A donor with three different masses

The masses along x, y and z are 1, 5/3 and 4. In effective atomic units H = ½p_x² + 0.3p_y² + 0.125p_z² − 1/r. Enclose E, the second level with odd parity under x → −x, even parity under y → −y and even parity under z → −z, in the 3D continuum.

Bounds are rounded outwards (lower ones down, upper ones up). Gaps and percentages come from the printed numbers.

Lowering every inverse mass to 0.25 leaves a Coulomb level with n = 3, so E ≥ −1/(2·0.25·3²) ≥ −0.22223.

To prove E ≥ ε, show that H − ε has at most one negative eigenvalue. For a share t of the kinetic energy, write H − ε = [t(p² + λ²)/2 − 1/r] + W. The bracket is diagonal in the Sturmians, which are Coulomb functions with the common exponent λ and ⟨1/r⟩ = 1. Its entries are tλn − 1, with n = radial nodes + ℓ + 1, so only the first few are negative. W is a sum of squares ‖Xψ‖². Projecting each Xψ on a few Sturmians can only lower it, and leaves a finite matrix (Bazley–Fox).

Take t = 0.25, λ = 0.89 and ε = −0.09902, so that W = 0.375p_x² + 0.175p_y² + 0.0000075. Drop the last term, which is positive. Let c₁ to c₈ be ψ's coefficients on (nℓ, abs(m)) = (2p, 1), (3p, 1), (4p, 1), (4f, 3), (4f, 1), (5p, 1), (5f, 3), (5f, 1). The bracket is nonnegative on all others, and on these it gives
  −0.555c₁² − 0.3325c₂² − 0.11c₃² − 0.11c₄² − 0.11c₅² + 0.1125c₆² + 0.1125c₇² + 0.1125c₈².
Projected on n ≤ 4, the term in p_x² adds
  0.3920(c₁ + (33/74)c₂ − (8√10/185)c₃ − (18/37)c₄ + 0.3768c₅ − (6√5/185)c₆ − (9√2/74)c₇ + (9√30/370)c₈)²
  + 0.4465(c₂ + (7√10/55)c₃ + (1/33)c₄ − (√15/165)c₅ − (4√5/55)c₆ − (3√2/11)c₇ + (3√30/55)c₈)²
  + 0.3823(c₃ + (√10/42)c₄ − (√6/42)c₅ + (√2/2)c₆ + (2√5/21)c₇ − (2√3/21)c₈)²
  + 0.1907(c₄ + (√2/4)c₇)²
  + 0.1907(c₅ + (√2/4)c₈)²
  + 0.1669(c₆)²
  + 0.1669(c₇)²
  + 0.1669(c₈)².
The term in p_y² adds
  0.05933(c₁ + (3/8)c₂ − (√10/10)c₃ + (3/2)c₄ + (√15/10)c₅ − (3√5/40)c₆ + (3√2/8)c₇ + (√30/40)c₈)²
  + 0.05841(c₂ − (√5/5)c₆ + √2 c₇ + (√30/15)c₈)².
The sum has the diagonal −0.104, 0.259, 0.358, 0.310, 0.147, 0.498, 0.532, 0.369. Eliminating c₈ down to c₁ gives the pivots 0.369, 0.528, 0.477, 0.124, 0.258, 0.216, −0.045, 0.088. With only one negative pivot, E ≥ −0.09902.

Now every square is projected on n ≤ N + 1 and ℓ ≤ max ℓ + 1. The upper bound is Rayleigh–Ritz's on n ≤ N, with its own λ, and both are checked in interval arithmetic.
N | max ℓ | functions | λ | t | lower | upper | gap/binding | seconds, given λ
3 | 2 | 2 | 0.85 | 0.24 | −0.100 | −0.071 | 0.35 | 0.02
4 | 3 | 5 | 0.85 | 0.24 | −0.0892 | −0.0750 | 0.17 | 0.02
6 | 5 | 14 | 0.85 | 0.22 | −0.0832 | −0.0804 | 0.034 | 0.02
8 | 7 | 30 | 0.85 | 0.22 | −0.08220 | −0.08179 | 0.0050 | 0.02
11 | 10 | 70 | 1 | 0.16 | −0.082025 | −0.081993 | 3.9e-4 | 0.03
15 | 11 | 154 | 1.2 | 0.11 | −0.0820105 | −0.0820074 | 3.8e-5 | 0.05
21 | 13 | 336 | 1.2 | 0.11 | −0.08200871 | −0.08200842 | 3.5e-6 | 0.2
29 | 16 | 672 | 1.5 | 0.072 | −0.082008525 | −0.082008501 | 2.9e-7 | 0.9
The binding energy obeys 0.082008501 ≤ −E ≤ 0.082008525, and relative gaps use its lower end. The earlier lower bounds fall short of the best upper one by 171% (heaviest mass) and 21% (the worked projection).

At N = 15 and ε = −0.0820105, W = 0.445p_x² + 0.245p_y² + 0.07p_z² + 0.0028105. Without the term in p_x², the bound is −0.31; without p_y², the bound is −0.115; without p_z², the bound is −0.101.

Keeping only the lowest angular momenta, at N = 15 and the same λ, with t searched afresh:
max ℓ | its weight in ψ at N = 29 (uncertified) | lower | upper
1 | 0.8681 | −0.105 | −0.0721
3 | 0.1101 | −0.0870 | −0.0796
5 | 0.0192 | −0.08254 | −0.08158
7 | 0.0023 | −0.082060 | −0.081953
9 | 2.4e-4 | −0.0820147 | −0.0820019

The best Ritz function's moments (uncertified) are ⟨1/r⟩ ≈ 0.164, ⟨x²⟩ ≈ 48.6, ⟨y²⟩ ≈ 13.4, ⟨z²⟩ ≈ 15.7, ⟨p_x²⟩ ≈ 0.0967, ⟨p_y²⟩ ≈ 0.0483 and ⟨p_z²⟩ ≈ 0.153.

Other levels, bounded the same way:
sector | level | lower | upper | level − E ≥ | ≤
even in x, even in y, even in z | 1 | −0.899439 | −0.899342 | −0.817431 | −0.817333
even in x, even in y, odd in z | 1 | −0.299222 | −0.299217 | −0.217214 | −0.217208
even in x, odd in y, even in z | 1 | −0.216464 | −0.216462 | −0.134456 | −0.134453
odd in x, even in y, even in z | 1 | −0.173895 | −0.173893 | −0.091887 | −0.091884

Varying the mass along z:
mass along z | binding at least | at most
1.2 | 0.063806 | 0.063808
2.8 | 0.075705 | 0.075707
4 | 0.082008 | 0.082009
5.6 | 0.088974 | 0.088977